Width of the second band of the optical superlattice 5 cos 4x + 6 cos 6x

An atom on the infinite line has H = −d²/dx² + V with V = 5 cos 4x + 6 cos 6x, of period π, in recoil units. Bound the width of band 2, counting the lowest as 1.

Bounds are rounded outwards (lower ones down, upper ones up). Percentages, and bounds on the width for this V, come from the printed numbers.

V is even, so by Floquet theory gap n lies between the levels aₙ and bₙ that grow out of cos nx and sin nx. Band 2 runs from max(a₁, b₁) to min(a₂, b₂), and bounding all four as below shows that these are b₁ and b₂. Subdividing the period proves V ≥ v = −9.08, against −11 from the amplitudes alone.

b₁ is the lowest level among sin x, sin 3x, sin 5x, …, where
V sin x = −2.5 sin 3x − 0.5 sin 5x + 3 sin 7x
V sin 3x = −2.5 sin x − 3 sin 3x + 2.5 sin 7x + 3 sin 9x
V sin 5x = −0.5 sin x + 2.5 sin 9x + 3 sin 11x
V sin 7x = 3 sin x + 2.5 sin 3x + 2.5 sin 11x + 3 sin 13x
Twice the mean of f(H − E)g, for f and g up to sin 7x, is the matrix

  [1 − E, −2.5, −0.5, 3]
  [−2.5, 6 − E, 0, 2.5]
  [−0.5, 0, 25 − E, 0]
  [3, 2.5, 0, 49 − E]

At E = −0.326 its pivots in Gaussian elimination (exact in sign) are 1.33, 1.61, 24.6 and −0.129. As one is negative, min–max gives b₁ < −0.326. On the omitted waves H − E ≥ q² + v − E, where q ≥ 9 is the wave number. So the Schur complement is at least the matrix minus Σ uuᵀ/(q² + v − E), with u each wave's column of couplings. For the lower bound take E = −0.349:

omitted | u | denominator
sin 9x | (0, 3, 2.5, 0) | 81 − 9.08 + 0.349 = 72.269
sin 11x | (0, 0, 3, 2.5) | 121 − 9.08 + 0.349 = 112.269
sin 13x | (0, 0, 0, 3) | 169 − 9.08 + 0.349 = 160.269

The entries that change are
(2, 2): 6.349 − 9/72.269 ≈ 6.22447
(2, 3): 0 − 7.5/72.269 ≈ −0.10378
(3, 3): 25.349 − 6.25/72.269 − 9/112.269 ≈ 25.18235
(3, 4): 0 − 7.5/112.269 ≈ −0.06680
(4, 4): 49.349 − 6.25/112.269 − 9/160.269 ≈ 49.23717

The pivots become 1.35, 1.59, 24.3 and 0.135. As none is negative, b₁ ≥ −0.349.

b₂ is the lowest level among sin 2x, sin 4x, sin 6x, …, where
V sin 2x = −2.5 sin 2x − 3 sin 4x + 2.5 sin 6x + 3 sin 8x
V sin 4x = −3 sin 2x + 2.5 sin 8x + 3 sin 10x
V sin 6x = 2.5 sin 2x + 2.5 sin 10x + 3 sin 12x
V sin 8x = 3 sin 2x + 2.5 sin 4x + 2.5 sin 12x + 3 sin 14x
Up to sin 8x the matrix is

  [1.5 − E, −3, 2.5, 3]
  [−3, 16 − E, 0, 2.5]
  [2.5, 0, 36 − E, 0]
  [3, 2.5, 0, 64 − E]

At E = 0.549 its pivots are 0.951, 5.99, 18.5 and −0.154. As one is negative, b₂ < 0.549. For the lower bound take E = 0.545:

omitted | u | denominator
sin 10x | (0, 3, 2.5, 0) | 100 − 9.08 − 0.545 = 90.375
sin 12x | (0, 0, 3, 2.5) | 144 − 9.08 − 0.545 = 134.375
sin 14x | (0, 0, 0, 3) | 196 − 9.08 − 0.545 = 186.375

The entries that change are
(2, 2): 15.455 − 9/90.375 ≈ 15.3554
(2, 3): 0 − 7.5/90.375 ≈ −0.0830
(3, 3): 35.455 − 6.25/90.375 − 9/134.375 ≈ 35.3189
(3, 4): 0 − 7.5/134.375 ≈ −0.0558
(4, 4): 63.455 − 6.25/134.375 − 9/186.375 ≈ 63.3602

The pivots become 0.955, 5.93, 18.6 and 0.188. As none is negative, b₂ ≥ 0.545.

So 0.871 ≤ b₂ − b₁ ≤ 0.898. With other numbers of waves in each sector:

waves | b₁ | b₂ | uncertainty/width | time
1 | [−2.2, 1.1] | [−0.2, 1.6] | 572% | 2 ms
2 | [−0.42, −0.03] | [0.45, 0.91] | 95% | 2 ms
3 | [−0.42, −0.04] | [0.51, 0.74] | 68% | 2 ms
4 | [−0.349, −0.326] | [0.5455, 0.5486] | 2.9% | 1 ms
5 | [−0.34597, −0.34536] | [0.5457, 0.5468] | 0.19% | 2 ms
6 | [−0.34596, −0.34550] | [0.54577, 0.54594] | 0.071% | 2 ms
7 | [−0.3459328, −0.3459239] | [0.54577763, 0.54577814] | 0.0011% | 2 ms
8 | [−0.34593246, −0.34593219] | [0.54577764, 0.54577795] | 6.5×10⁻⁵% | 2 ms

The width therefore lies in [0.89170983, 0.89171041], about 30% of the free value 4 − 1.

A band's Wannier function is centred on x = 0 if its two edges have the same parity, and on π/2 otherwise (Kohn, Zak). Certified with up to 24 waves, and rounded outwards:

band | bottom | top | centre
1 | a₀ ≥ −1.33 | a₁ ≤ −0.80 | 0
2 | b₁ ≥ −0.35 | b₂ ≤ 0.55 | 0
3 | a₂ ≥ 5.57 | b₃ ≤ 6.91 | π/2
4 | a₃ ≥ 12.09 | b₄ ≤ 16.41 | π/2

Changing one amplitude:

amplitude of cos 6x | width of band 2
−6 | [0.891, 0.892]
0 | [1.27, 1.28]
3 | [1.11, 1.12]
6 | [0.891, 0.892]
12 | [0.477, 0.478]
18 | [0.225, 0.226]